A spin-5 Bose gas with collision energies 0, 0, 3, 5, 6, 2: bounds for all particle numbers

N bosons of spin f = 5 share one spatial mode, so each has 11 states. With n_F the number of pairs of total spin F = 0, 2, 4, 6, 8, 10,
H = 3 n₄ + 5 n₆ + 6 n₈ + 2 n₁₀.
Bound the ground-state energy E_N for every N, and the energy per pair e = lim 2E_N/N².

Bounds are rounded outwards (lower ones down, upper ones up), and the certificate's constant and x_F terms down. Gaps and percentages come from the printed numbers.

The energy per pair is linear in the fractions x_F of pairs with each F, and any condensate bounds it from above. In one Zeeman state the x_F are squared Clebsch–Gordan coefficients, and the energies are about 2 for |5⟩, 3.895 for |4⟩, 3.999 for |3⟩, 3.600 for |2⟩, 2.981 for |1⟩ and 2.860 for |0⟩. The lowest has x = (0, 0, 0, 0, 0, 1). Among all superpositions of two Zeeman states, the following have the two lowest interior minima. The state √p |5⟩ + √(1 − p) |−5⟩ has 2 p² + 2 (1 − p)² + (89315/46189) p(1 − p), which is 274071/184756 ≤ 1.4835 at p = 1/2. The state √p |1⟩ + √(1 − p) |−1⟩ has at most 2.98141 p² + 2.98141 (1 − p)² + 3.01070 p(1 − p), which is at most 2.2434 at p = 1/2. A search over all 11 amplitudes finds nothing below the best of these, so e ≤ 1.4835, with x ≈ (0.091, 0.262, 0.126, 0.020, 0.001, 0.500).

For k = 1, …, 10, the rank-k multipole's square, N + 2 Σ R_k(F) n_F with the 6j symbol R_k(F) = 11{5 5 F; 5 5 k}, isn't negative. So G_k = Σ R_k(F) x_F ≥ −1/(N − 1), which tends to 0. Minimizing over the x_F under such conditions bounds e from below. Start from e ≥ 0 at x₀ = 1, and each time impose the violated one that gains most. Only the closest runners-up are named, and bounds come from the unrounded minima.
1. G₃ = (−2730 x₀ − 1232 x₂ + 805 x₄ + 1036 x₆ − 924 x₈ + 900 x₁₀)/2730 is −1 there. Imposing G₃ ≥ 0 gives e ≥ 1.1557, at x₂ = 225/533 and x₁₀ = 308/533. In its place, G₁ (which was −1.0) would give 1.0384, G₅ (which was −1.0) would give no gain and G₇ (which was −1.0) would give no gain.
2. G₈ = (41990 x₀ − 18734 x₂ + 6460 x₄ + 14611 x₆ + 2001 x₈ + 25 x₁₀)/41990 is −0.188 there. Imposing G₈ ≥ 0 gives e ≥ 1.3058, at x₀ ≈ 0.107, x₂ ≈ 0.240 and x₁₀ ≈ 0.653. In its place, G₆ (which was −0.15) would give 1.2837.
3. G₉ = (−16796 x₀ + 1938 x₂ + 7752 x₄ + 2109 x₆ + 134 x₈ + x₁₀)/16796 is −0.079 there. Imposing G₉ ≥ 0 gives e ≥ 1.4367, at x₀ ≈ 0.093, x₂ ≈ 0.257, x₄ ≈ 0.138 and x₁₀ ≈ 0.512. In its place, G₅ (which was −0.035) would give 1.4129.
4. G₇ = (−6630 x₀ + 3366 x₂ − 2720 x₄ + 2439 x₆ + 1089 x₈ + 25 x₁₀)/6630 is −0.0172 there. Imposing G₇ ≥ 0 gives e ≥ 1.4763, at x₀ ≈ 0.091, x₂ ≈ 0.263, x₄ ≈ 0.126, x₆ ≈ 0.019 and x₁₀ ≈ 0.501.
All 10 now hold. As Σ x_F = 1,
3 x₄ + 5 x₆ + 6 x₈ + 2 x₁₀ ≥ 1.4763 + 1.5525 G₃ + 5.0422 G₈ + 2.6697 G₉ + 2.2963 G₇ + 4.4104 x₈,
so for every N, 1.4763 N(N − 1) − 11.5607 N ≤ 2E_N ≤ (274071/184756) N(N − 1). This certificate is rounded.

Unrounded, the best condensate has, for k ≤ 8, G₁ = 0, G₂ ≈ 0.58, G₃ = 0, G₄ ≈ 0.15, G₅ = 0, G₆ ≈ 0.017, G₇ = 0, G₈ ≈ 0.00060. With its energy rounded up to 1.4835, the excess of 0.0072 over 1.4763 comes from the certificate's terms (multiplier times value in the unrounded state), led by 4.4104·0.000920 for x₈ (56%) and 5.0422·0.000595 for G₈ (42%). The other 2% is rounding.

Any q of the bosons have at least the q-particle ground energy, so that energy per pair also bounds e. It can be taken for the plain H, or after subtracting the best multiples of the G_k.
q | levels | e ≥, plain | e ≥, with G_k | gap | time
2 | 6 | 0.0000 | 1.4763 | 0.34% | 1 ms
3 | 18 | 0.8045 | 1.4763 | 0.34% | 0.1 s
4 | 55 | 0.8045 | 1.4765 | 0.33% | 0.4 s
6 | 338 | 1.0764 | 1.4783 | 0.25% | 2 s
Gaps are shares of 118/33 − 1.4835, the gain over the mean pair energy. So 1.4783 ≤ e ≤ 1.4835, with the lower bound from the row q = 6, whose own certificate isn't printed. With the energy capped at that upper bound, the linear program proves that the optimal condensate has 0.089 ≤ x₀ and a spin per boson, √(30 G₁), of at most 0.60.

At finite N, the bounds on E_N are:
N | ≥ (same certificate) | ≥ (linear program at this N) | ≤ (diagonalization) | ≤ (condensate)
5 | −14.2 | 7.5 | 10.8 | 14.9
6 | −12.6 | 12.1 | 16.2 | 22.3
8 | −5.0 | 24.9 | 33.5 | 41.6
9 | 1.1 | 33.9 | 45.3 | 53.5
12 | 28.0 | 68.7 | 85.8 | 98.0